Weighted cluster bounds for the attractive Hubbard model on the triangular tube at n = 2/9

Spin-½ electrons move on an infinite one-dimensional lattice with sites A, B and C in each cell. Each cell's bonds, with the far end's cell offset in brackets, are of two types:
  α (legs): A–A(1), B–B(1), C–C(1)
  β (rungs): A–B, A–C, B–C
Each site has four bonds.

  H = −Σ_bonds t T_ij + Σ_sites U d_i,

with T_ij = Σ_σ (c†_iσ c_jσ + h.c.), n_i = n_i↑ + n_i↓ and d_i = n_i↑ n_i↓. Here t = 1 and U = −2. There are n = 2/9 electrons per site, or 2/3 per cell, and e is the ground-state energy per site. How well do clusters of 2 to 8 sites, and stars, bound e from below?

Bounds are rounded outwards (lower ones down, upper ones up), and levels are rounded down unless marked “about”; a tiny safety margin can shift even round values. Unless stated otherwise, gaps and percentages come from the printed numbers.

Single bonds. Sharing each site's terms equally among its bonds writes H − μ Σ n_i, with μ = −4.6, as a sum of two-site operators h.
  α, 3 per cell: h = −T_12 − 0.5(d_1 + d_2) + 1.15(n_1 + n_2). Its covalent and even ionic singlets form [[2.3, −2], [−2, 1.8]]. With N = 0 to 4 electrons the lowest levels are 0, 0.15, 2.05 − 0.25√65 ≥ 0.0344, 1.95 and 3.6.
  β, 3 per cell: the same h as α.
A cell has ⟨Σ n_i⟩ = 2/3, so e ≥ [3 × (0) + 3 × (0) − 4.6 × 2/3]/3 ≥ −1.0223.

Stars. Give each site its own terms, with μ = −3, and half of each of its bonds. Its neighbours then enter through a single orbital 2, with hopping ½√(Σt²).
  Σt² = 4 × 1², so h = −T_12 − 2 d_1 + 3 n_1, with lowest levels 0, 1.5 − 0.5√13 ≥ −0.3028, −0.6262, 3.5 − 0.5√5 ≥ 2.3819 and 4 for N = 0 to 4.
So e ≥ [3 × (−0.6262) − 3 × 2/3]/3 ≥ −1.2929.

Upper bounds come from trial states. Uncorrelated sites, filled at random so as to minimize just the on-site terms, have energy −2/9. A Hartree–Fock state with no appreciable local spins and about equal densities on all sites gives e ≤ −0.8366. Matrix-product states of bond dimension 16, 40 and 100 give e ≤ −0.8401, −0.8429 and −0.8437. A gap is the distance from a lower bound to −0.8437, relative to the energy −2/9 + 0.8437 ≈ 0.6215 gained over the uncorrelated sites.

Anderson's clusters. Averaging a ground state over the lattice's symmetries keeps its energy and gives equivalent terms equal means. All sites are equivalent. So if a cluster operator h has the same total coefficient, for each type of term, as one cell of H − μ Σ n_i, then 3e − (2/3)μ = ⟨h⟩, which is at least the lowest level λ of h over all sectors of particle number and Sᶻ. Each bound has its own best μ, and a cluster's means refer to a mixture of the lowest states of h with the right density. The table gives the lower bound on e when each total is shared equally, and when the shares are optimized. Sites are named by position, so B1 is site B of cell 1.
row | sites | shape | bonds | largest sector | equal weights | optimized | gap | seconds
(a) | A0 B0 A1 | path | 1α 1β | 9 | −1.0350 | −0.9717 | 21% | <0.1
(b) | A0 B0 C0 A1 | triangle, one dangling site | 1α 3β | 36 | −1.1110 | −0.9531 | 18% | 0.1
(c) | A0 B0 C0 A1 B1 | triangle, 4-ring | 2α 4β | 100 | −0.9813 | −0.9423 | 16% | 0.2
(d) | A0 A1 B1 C1 A2 | triangle, two dangling sites | 2α 3β | 100 | −1.0935 | −0.9414 | 16% | 0.2
(e) | A0 B0 C0 A1 B1 C1 | two triangles, three 4-rings | 3α 6β | 400 | −0.9347 | −0.9347 | 15% | 0.2
(f) | A0 B0 A1 B1 C1 A2 | triangle, 4-ring, one dangling site | 3α 4β | 400 | −1.0330 | −0.9339 | 15% | 0.7
(g) | A0 B0 C0 A1 B1 C1 A2 | two triangles, three 4-rings, one dangling site | 4α 6β | 1225 | −0.9819 | −0.9283 | 14% | 1
(h) | A0 B0 A1 B1 C1 A2 B2 | triangle, two 4-rings | 4α 5β | 1225 | −1.0189 | −0.9282 | 14% | 1
(i) | A0 B0 C0 A1 B1 C1 A2 B2 | two triangles, four 4-rings | 5α 7β | 4900 | −0.9753 | −0.9239 | 13% | 11
With equal weights (b), (d), (f), (g), (h) and (i) each lose to some smaller cluster. Optimized, (f) with 6 sites beats every equal-weight row. At equal size, optimized (d) beats (c), (f) beats (e) and (h) beats (g) despite having fewer bonds.

Number the sites as listed, from 1. Row (a) has bonds α 13, β 12. Its optimized weights, at μ = −4.37, round to
  h = −3 T_13 − 3 T_12 − 4.12 d_1 − 0.94 d_2 − 0.94 d_3 + 7.11 n_1 + 3 n_2 + 3 n_3.
With 0, 1, 2, … electrons the lowest levels are about 0.000, 0.34, −0.005, 2.69, 4.90, 13.43, 20.22. The proved minimum gives e ≥ [−0.0046 − 4.37 × 2/3]/3 ≥ −0.9727. A separate certificate, not shown, has less rounded coefficients, and its own minimum over all particle numbers gives −0.9717.

Row (c) has bonds α 14 25, β 12 13 23 45. Its optimized weights, at μ = −4.24, round to
  h = −3(T_14 + T_25)/2 − 1.53 T_12 − 0.53(T_13 + T_23)/2 − 0.94 T_45 − 3.68(d_1 + d_2)/2 + 0.08 d_3 − 2.4(d_4 + d_5)/2 + 7.18(n_1 + n_2)/2 + 0.38 n_3 + 5.16(n_4 + n_5)/2.
The levels are about 0.000, 0.10, −0.0001, 0.49, 1.01, 3.27, 5.03, 7.83, 10.12, 15.07, 19.44. The proved minimum gives e ≥ [−0.0002 − 4.24 × 2/3]/3 ≥ −0.9423.

Row (f) has bonds α 13 24 36, β 12 34 35 45. Its optimized weights, at μ = −4.2, round to
  h = −1.44 T_13 − 0.14 T_24 − 1.42 T_36 − 0.02 T_12 − 1.48 T_34 − 1.31 T_35 − 0.19 T_45 − 0.63 d_1 + 0.19 d_2 − 3.38 d_3 − 0.88 d_4 − 0.69 d_5 − 0.61 d_6 + 1.49 n_1 + 0.03 n_2 + 6.22 n_3 + 1.88 n_4 + 1.54 n_5 + 1.44 n_6.
The levels are about 0.000, −0.004, −0.002, 0.06, 0.29, 1.58, 2.51, 3.82, 4.76, 6.43, 7.61, 14.37, 19.20. The proved minimum gives e ≥ [−0.0040 − 4.2 × 2/3]/3 ≥ −0.9347. A separate certificate with less rounded coefficients gives −0.9339.

Row (g) has bonds α 14 25 36 47, β 12 13 23 45 46 56. In its certificate, at μ = −4.18, h is the sum over rows of the coefficient times the average of the operators.
operators | equal share | mean at equal shares (uncertified) | optimized coefficient, rounded
T_ij on α bonds, total −3:
  T_14 | 1/4 | 0.58 | −1.53
  T_25, T_36 | 1/2 | 0.45 | −0.42
  T_47 | 1/4 | 0.27 | −1.05
T_ij on β bonds, total −3:
  T_12, T_13 | 1/3 | 0.46 | −0.65
  T_23 | 1/6 | 0.43 | 0.22
  T_45, T_46 | 1/3 | 0.57 | −2.3
  T_56 | 1/6 | 0.47 | −0.27
d_i, total −6:
  d_1 | 1/7 | 0.03 | −1.13
  d_2, d_3 | 2/7 | 0.02 | 0.02
  d_4 | 1/7 | 0.05 | −2.83
  d_5, d_6 | 2/7 | 0.03 | −1.62
  d_7 | 1/7 | 0.002 | −0.44
n_i, total 12.54:
  n_1 | 1/7 | 0.25 | 2.31
  n_2, n_3 | 2/7 | 0.22 | 0.49
  n_4 | 1/7 | 0.35 | 5.3
  n_5, n_6 | 2/7 | 0.24 | 3.39
  n_7 | 1/7 | 0.05 | 1.05
The levels are about 0.000, 0.003, 0.003, 0.005, 0.012, 0.54, 1.03, 2.07, 2.93, 4.61, 5.88, 7.74, 8.98, 14.80, 19.08. The proved minimum gives e ≥ [−0.0001 − 4.18 × 2/3]/3 ≥ −0.9290. A separate certificate with less rounded coefficients gives −0.9283. Equal weights let ⟨T_14⟩ exceed ⟨T_47⟩ by 0.31, and the optimum brings both to about 0.44.

Reweighting (g) gains 0.0536, or 39% of its gap at equal weights. By the unrounded bounds of separate runs, reweighting only n_i gives 95% of that gain, only T_ij gives 84% and only d_i gives 33%. Reweighting all but n_i gives 88%, all but T_ij gives 99% and all but d_i gives 96%.

The gap 0.0846 of (g) splits among the terms of H by the difference of their uncertified means:
term | coefficient per site | mean in the bound | in the best trial state | part of the gap
T_ij on α bonds | −1 | 0.440 | 0.363 | 0.077
T_ij on β bonds | −1 | 0.4399 | 0.4400 | −0.0001
d_i | −2 | 0.024 | 0.020 | 0.008

Result: −0.9239 ≤ e ≤ −0.8437, a gap of 13%. The lower bound comes from row (i), by a separate certificate that is not shown. The best mean-field energy found, −0.8366, is too high by 0.0071 to 0.0873.